Particular solutions in a convex hexagon

The vertices are A(3, 0), B(5, 0), C(6, 2), D(5, 3), E(0, 2) and F(0, 1), anticlockwise. Enclose the lowest eigenvalues of the continuum −∇² with hard walls.

Bounds are rounded outwards (lower ones down, upper ones up), and the relative error ε is rounded up.

In polar coordinates about a corner, with θ = 0 on the next side and continuous across the polygon, write [ν] = J_ν(1.39r) sin νθ. If ν is a multiple of 180°/angle, this vanishes on both adjacent sides. The sum u of the terms below solves −∇²u = 1.39²u exactly, and is fitted to be small on the walls. Every fit starts from an accurate finite-element estimate of the level.

corner | angle | terms | r, θ at (4, 1.5) | value there
A | 161.57° | 1.8[1.114] − 0.74[2.228] − 1.24[3.342] − 0.97[4.456] | 1.803, 56.3° | 0.6528
B | 116.57° | 0.84[1.544] − 1.01[3.088] + 1.17[4.633] | 1.803, 60.3° | 0.4208
C | 108.43° | 1.22[1.660] − 0.55[3.320] | 2.062, 59.0° | 0.6428
D | 123.69° | 1.2[1.455] + 1.03[2.911] − 1.28[4.366] | 1.803, 45.0° | 0.7769
E | 101.31° | 0.96[1.777] + 1.8[3.553] | 4.031, 82.9° | −0.6971
F | 108.43° | 0.04[1.660] − 2.54[3.320] | 4.031, 25.6° | −0.7959

side | u at its midpoint, corner by corner | proved bound on its size along the side
AB | 0.357 + 0.406 − 0.573 − 0.183 = 0.007 | 0.022
BC | −0.7659 + 0.0376 + 0.2581 + 0.4739 = 0.0037 | 0.0099
CD | −0.6582 − 0.0246 + 0.0847 + 0.6016 = 0.0035 | 0.0046
DE | 0.5536 − 0.0095 − 0.2694 − 0.2692 = 0.0055 | 0.016
EF | −0.0742 + 0.0836 + 0.1750 − 0.1861 = −0.0017 | 0.0036
FA | 0.3623 − 0.3453 − 0.6147 + 0.5902 = −0.0075 | 0.013

On the disc of radius 1.25 about (4, 1.5), the angular mean of u is 1.000 J₀(1.39r), whose square integrates to 1.000²π×1.25²(J₀² + J₁²), with J₀ = 0.376 and J₁ = 0.580 at the rim. So ‖u‖ ≥ 1.53. Then ε = (wall maximum)√area/‖u‖ ≤ 0.022√12.5/1.53 ≤ 0.051, and Moler–Payne puts a level between 1.39²/(1 ± ε), in [1.83, 2.04]. It is λ₁, since finite elements prove λ₂ ≥ 3.41. Longer sums, with the wavenumber refitted, give:

terms | relative error ε | lower | upper | time
24 | 0.0011 | 1.9460 | 1.9504 | 0.4 s
32 | 0.00021 | 1.94774 | 1.94857 | 0.4 s
40 | 3.1×10⁻⁵ | 1.94809 | 1.94822 | 0.6 s
48 | 8.2×10⁻⁷ | 1.9481527 | 1.9481560 | 0.6 s

With one corner left out and all 40 terms placed at the others, ε is 0.026 without A (ν = 1.114), 0.012 without D (ν = 1.455), 0.0098 without B (ν = 1.544), 0.0038 without C (ν = 1.660), 0.00084 without F (ν = 1.660) and 0.00047 without E (ν = 1.777).

Higher levels are enclosed in the same way, and numbered by finite-element bounds on their neighbours.

level | the one before ≤ | the next ≥ | ε, 48 terms | enclosure
2 | 1.95 | 5.17 | 6.2×10⁻⁶ | 3.441084 to 3.441128
3 | 3.45 | 6.08 | 2.0×10⁻⁵ | 5.24304 to 5.24326
4 | 5.25 | 7.39 | 1.8×10⁻⁵ | 6.16720 to 6.16743